The three lowest ³D° levels of He, with all forces screened at κ = 0.005

Two electrons move in continuous space around a fixed nucleus of charge 2. In atomic units,
H = p₁²/2 + p₂²/2 − 2exp(−0.005r₁)/r₁ − 2exp(−0.005r₂)/r₂ + exp(−0.005r₁₂)/r₁₂.
The ³D° sector has L = 2, odd parity and antisymmetry in the positions of 1 and 2. It has no s orbitals, so its continuum starts at E∞, the screened 2p energy of He⁺. Enclose its lowest levels E₁ ≤ E₂ ≤ E₃, relative to the binding energies Bₖ = E∞ − Eₖ, taking the bound on E₄ from a homotopy.

Bounds and the final ranges are rounded outwards (lower ends down, upper ends up), but Ritz values along the path to the nearest. Gaps, shortfalls and margins come from the printed numbers, unless stated otherwise.

The start. Dropping exp(−0.005r₁₂)/r₁₂ leaves H(0), two electrons in −2exp(−0.005r)/r. Counting nodes in interval arithmetic gives −0.4900621912 ≤ E∞ ≤ −0.4900621911. Every other orbital with l ≥ 1 lies above −0.22, and twice that exceeds E∞, so below E∞ one electron stays in 2p. Screening raises a level by between 0 and 0.01:
orbital | Coulomb | screened ≥ | Coulomb + 0.01
3d | −0.222222 | −0.212353 | −0.212222
4d | −0.125000 | −0.115259 | −0.115000
5d | −0.080000 | −0.070420 | −0.070000
6d | −0.055556 | −0.046166 | −0.045556
7d | −0.040816 | −0.031647 | −0.030816
8d | −0.031250 | −0.022325 | −0.021250
9d | −0.024691 | −0.016036 | −0.014691
10d | −0.020000 | −0.011633 | −0.010000
11d | −0.016529 | −0.008470 | −0.006529
12d | −0.013889 | −0.006152 | −0.003889
13d | −0.011834 | −0.004434 | −0.001834
Adding E∞, the lowest ³D° levels of H(0) are at least −0.70242 (2p3d), −0.60533 (2p4d), −0.56049 (2p5d), −0.53623 (2p6d), −0.52171 (2p7d), −0.51239 (2p8d), −0.50610 (2p9d), −0.50170 (2p10d), −0.49854 (2p11d), −0.49622 (2p12d) and −0.49450 (2p13d).

The homotopy. H(t) = H(0) + t exp(−0.005r₁₂)/r₁₂ increases with t, so a lower bound on a level holds for all later t. Each step picks a t at which level j is still under the known bound ρ on level j + 1, and bounds level j by Temple's inequality, Eⱼ ≥ ⟨H⟩ − σ²/(ρ − ⟨H⟩), for a function of 183 terms with variance σ². It starts from H(0)'s level 10, and rounds each bound down:
t | known | ⟨H(t)⟩ | σ² | new
0.215 | E₁₀ ≥ −0.49622 | −0.496261 | 2.86e-9 | E₉ ≥ −0.49634
0.41 | E₉ ≥ −0.49634 | −0.496433 | 5.87e-9 | E₈ ≥ −0.4965
0.6 | E₈ ≥ −0.4965 | −0.496592 | 6.79e-9 | E₇ ≥ −0.49667
0.785 | E₇ ≥ −0.49667 | −0.496733 | 5.98e-9 | E₆ ≥ −0.49683
0.96 | E₆ ≥ −0.49683 | −0.496931 | 5.19e-9 | E₅ ≥ −0.49699
1 | E₅ ≥ −0.49699 | −0.499919 | 7.46e-9 | E₄ ≥ −0.49993
So the index falls from 10 to 4, and that level's Ritz value at t = 1 is −0.49992.

The lowest Ritz values along the path, in the homotopy's space of 183 terms:
t | E₁ | E₂ | E₃ | E₄ | E₅
0 | −0.70241 | −0.60532 | −0.56048 | −0.53623 | −0.52171
0.25 | −0.65423 | −0.57844 | −0.54358 | −0.52480 | −0.51360
0.5 | −0.61176 | −0.55480 | −0.52882 | −0.51490 | −0.50664
0.75 | −0.57513 | −0.53459 | −0.51632 | −0.50658 | −0.50085
1 | −0.54451 | −0.51798 | −0.50616 | −0.49992 | −0.49628

Temple and Lehmann. Take the bound on E₄ as ρ = −0.49993. No level lies between E₃ and ρ, so (H − E₃)(H + 0.49993) ≥ 0. Any ψ with ⟨H⟩ < −0.49993 and variance σ² then gives E₃ ≥ ⟨H⟩ − σ²/(−0.49993 − ⟨H⟩). Temple's bound uses the third Rayleigh–Ritz function, and Lehmann's the function that maximizes the right-hand side, among
ψ = [Aw₂P(Ω) + Aw₁P(Ω − 2)] exp(−r₁ − 0.15r₂) + Aw₂P(Ω − 2) exp(−1.5r₁ − 1.5r₂) − (1 ↔ 2),
where wⱼ = xⱼ + iyⱼ, A = w₁z₂ − z₁w₂, and each P(n) is any polynomial of degree n in r₁, r₂, r₁₂ (absent for n < 0). The table gives the Ritz upper bound, that function's variance, the two lower bounds, and the gap from Lehmann to Ritz.
Ω | terms | Ritz | σ² | Temple | Lehmann | gap/B₃ | seconds
1 | 4 | −0.182 | 0.0238 | – | – | – | 0.1
2 | 12 | −0.5035 | 4.04e-5 | −0.515 | −0.5076 | 0.25 | 0.3
3 | 28 | −0.5051 | 9.16e-5 | −0.523 | −0.5064 | 0.081 | 0.5
4 | 55 | −0.50583 | 1.07e-4 | −0.524 | −0.50622 | 0.024 | 1
5 | 96 | −0.50608 | 5.82e-5 | −0.5156 | −0.50620 | 0.0075 | 2
6 | 154 | −0.506142 | 1.95e-5 | −0.5093 | −0.506178 | 0.0022 | 4
Up to Ω = 1 the Ritz value exceeds −0.49993, so no lower bound is given. Interval arithmetic certifies −0.506178 ≤ E₃ ≤ −0.506142, and the upper bound gives the scale B₃ ≈ 0.01608.

A certificate of 10 terms:
ψ = (r₂ + 0.115r₁₂ − 0.113r₂² + 0.00635r₁r₂ − 0.0105r₂r₁₂ − 0.0064r₁r₁₂ + 0.00275r₂³ − 0.000294r₁r₂² + 0.000212r₂²r₁₂ + 0.000296r₁r₂r₁₂) Aw₂ exp(−r₁ − 0.15r₂) − (1 ↔ 2)
has ⟨H⟩ ≈ −0.502220 and σ² ≈ 9.52e-6. Subtracting 9.52e-6/0.00229 gives E₃ ≥ −0.50638, which is 0.015 B₃ short of the upper bound. Refitting without each term in turn, with unrounded coefficients, multiplies the shortfall by 6.3, 1.2, 11, 1.0, 1.3, 1.0, 17, 1.0, 1.4, 1.0.

Uncertified moments of three trial functions for E₃, where a cusp is the mean logarithmic slope of ψ/A at contact:
function | Ritz, Ω = 2 | Lehmann, Ω = 2 | Ritz, Ω = 6
⟨r₁⟩ = ⟨r₂⟩ | 25.30 | 24.86 | 18.05
⟨r₁₂⟩ | 48.18 | 47.30 | 33.72
⟨1/r₁₂⟩ | 0.02418 | 0.02274 | 0.04033
cusp in r₁ (Kato's value: −1) | −1.000 | −1.000 | −1.001

Level 2. The lower bound on E₃, rounded down, now serves as ρ = −0.5062, with
ψ = [Aw₂P(Ω) + Aw₁P(Ω − 2)] exp(−r₁ − 0.42r₂) + Aw₂P(Ω − 2) exp(−1.5r₁ − 1.5r₂) − (1 ↔ 2).
Ω | terms | Ritz | σ² | Temple | Lehmann | gap/B₂ | seconds
1 | 4 | −0.491 | 0.00366 | – | – | – | 0.1
2 | 12 | −0.5129 | 7.09e-4 | −0.62 | −0.545 | 1.2 | 0.5
3 | 28 | −0.5169 | 2.45e-4 | −0.540 | −0.5198 | 0.10 | 0.9
4 | 55 | −0.51780 | 6.37e-5 | −0.5233 | −0.51814 | 0.012 | 2
5 | 96 | −0.517955 | 1.31e-5 | −0.5191 | −0.517995 | 0.0014 | 3
6 | 154 | −0.5179771 | 1.93e-6 | −0.51815 | −0.5179812 | 1.5e-4 | 6
Up to Ω = 1 the Ritz value exceeds −0.5062, so no lower bound is given. So −0.5179812 ≤ E₂ ≤ −0.5179771, and the upper bound gives the scale B₂ ≈ 0.02791.

A certificate of 9 terms:
ψ = (1 − 0.22r₂ + 0.11r₁₂ + 0.044r₂² − 0.0065r₁r₂ − 0.011r₂r₁₂ + 0.0055r₁r₁₂ − 0.0028r₂³ + 0.000079r₁r₂²) Aw₂ exp(−r₁ − 0.42r₂) − (1 ↔ 2)
has ⟨H⟩ ≈ −0.51637 and σ² ≈ 7.66e-5. Subtracting 7.66e-5/0.01017 gives E₂ ≥ −0.5240, which is 0.22 B₂ short of the upper bound. Refitted without each term in turn, the shortfall grows by factors of 3.6, 2.1, 3.1, 3.3, 1.3, 3.1, 1.3, 5.1, 1.0.

Where the slack in E₂ is. By quadrature, each range of the larger distance holds these shares of the Ritz function's probability and variance:
max(r₁, r₂) | probability at Ω = 5 | σ² at Ω = 2 | σ² at Ω = 5
below 1 | < 0.1% | 6.5% | 36.6%
1 to 5 | 3.5% | 61.5% | 37.8%
5 to 20 | 42.8% | 25.4% | 17.8%
20 to 50 | 53.7% | 6.6% | 7.8%
above 50 | < 0.1% | < 0.1% | < 0.1%

Level 1. The lower bound on E₂, rounded down, now serves as ρ = −0.518, with
ψ = [Aw₂P(Ω) + Aw₁P(Ω − 2)] exp(−r₁ − 0.56r₂) + Aw₂P(Ω − 2) exp(−1.5r₁ − 1.5r₂) − (1 ↔ 2).
Ω | terms | Ritz | σ² | Temple | Lehmann | gap/B₁ | seconds
0 | 1 | −0.52349 | 0.00455 | −1.36 | −1.36 | 15 | 0.07
1 | 4 | −0.54104 | 5.93e-4 | −0.567 | −0.559 | 0.33 | 0.1
2 | 12 | −0.54402 | 1.47e-4 | −0.5497 | −0.54502 | 0.018 | 0.4
3 | 28 | −0.54445 | 2.70e-5 | −0.5455 | −0.54456 | 0.0020 | 0.8
4 | 55 | −0.5445011 | 3.46e-6 | −0.54464 | −0.5445096 | 1.6e-4 | 1
5 | 96 | −0.54450551 | 3.14e-7 | −0.544518 | −0.54450613 | 1.1e-5 | 3
6 | 154 | −0.544505812 | 2.44e-8 | −0.54450674 | −0.544505854 | 7.7e-7 | 6
At Ω = 2, by the unrounded values, Lehmann gives up about 5.2e-4 in ⟨H⟩ to cut σ² from 1.47e-4 to 3.86e-5. So −0.544505854 ≤ E₁ ≤ −0.544505812, and the upper bound gives the scale B₁ ≈ 0.05444.

A certificate of 8 terms:
ψ = (1 + 0.12r₂ + 0.15r₁₂ − 0.03r₁r₂ − 0.0056r₂r₁₂ + 0.03r₁r₁₂ + 0.0038r₂³) Aw₂ exp(−r₁ − 0.56r₂) + (−0.027r₁) Aw₁ exp(−r₁ − 0.56r₂) − (1 ↔ 2)
has ⟨H⟩ ≈ −0.544246 and σ² ≈ 1.45e-5. Subtracting 1.45e-5/0.026246 gives E₁ ≥ −0.54480, which is 0.0054 B₁ short of the upper bound. Refitted without each term in turn, the shortfall grows by factors of 21, 3.6, 7.1, 7.8, 1.4, 8.3, 27, 1.6.

What mattered for E₁. With the space at Ω = 5 restricted in one way at a time, the unrounded bounds lie this far from the unrounded Ritz value at Ω = 6, in units of B₁:
restriction | terms | Ritz above | Lehmann below
full space | 96 | 5.5e-6 | 5.7e-6
without exp(−1.5r₁ − 1.5r₂) | 76 | 1.6e-5 | 3.7e-5
no r₁₂ in P | 41 | 0.018 | 0.099
even powers of r₁₂ in P | 60 | 4.2e-4 | 0.022
P linear in r₁₂ | 68 | 2.4e-5 | 8.9e-4
P quadratic in r₁₂ | 84 | 5.6e-6 | 1.8e-5
only the factor Aw₂ | 76 | 8.4e-6 | 2.3e-5

What the starting level buys:
start at t = 0 | steps in t | E₄ ≥ | margin over E₃'s upper bound, in B₃
E₄ ≥ −0.53623 | none | −0.53623 | too low
E₅ ≥ −0.52171 | 0.32 | −0.52202 | too low
E₆ ≥ −0.51239 | 0.285, 0.56 | −0.51298 | too low
E₇ ≥ −0.5061 | 0.26, 0.51, 0.745 | −0.50685 | too low
E₈ ≥ −0.5017 | 0.24, 0.47, 0.685, 0.9 | −0.50257 | 0.22
E₉ ≥ −0.49854 | 0.225, 0.435, 0.64, 0.835, 1 | −0.49994 | 0.39
E₁₀ ≥ −0.49622 | 0.215, 0.41, 0.6, 0.785, 0.96, 1 | −0.49993 | 0.39
E₁₁ ≥ −0.4945 | 0.205, 0.39, 0.57, 0.74, 0.91, 1, 1 | −0.49993 | 0.39

What follows. One unit of energy is about 27.211 eV, and the approximate values come from the lower ends. The last 2 columns show how far each lower bound falls short of the best upper one, divided by that level's scale.
k | Bₖ | ≈ Bₖ in eV | H(0) | Lehmann
1 | 0.054443620 to 0.054443663 | 1.48 | 2.9 | 7.7e-7
2 | 0.0279149 to 0.0279191 | 0.760 | 3.1 | 1.5e-4
3 | 0.016079 to 0.016116 | 0.438 | 3.4 | 0.0022
The fourth ³D° level is bound by at most 0.0099.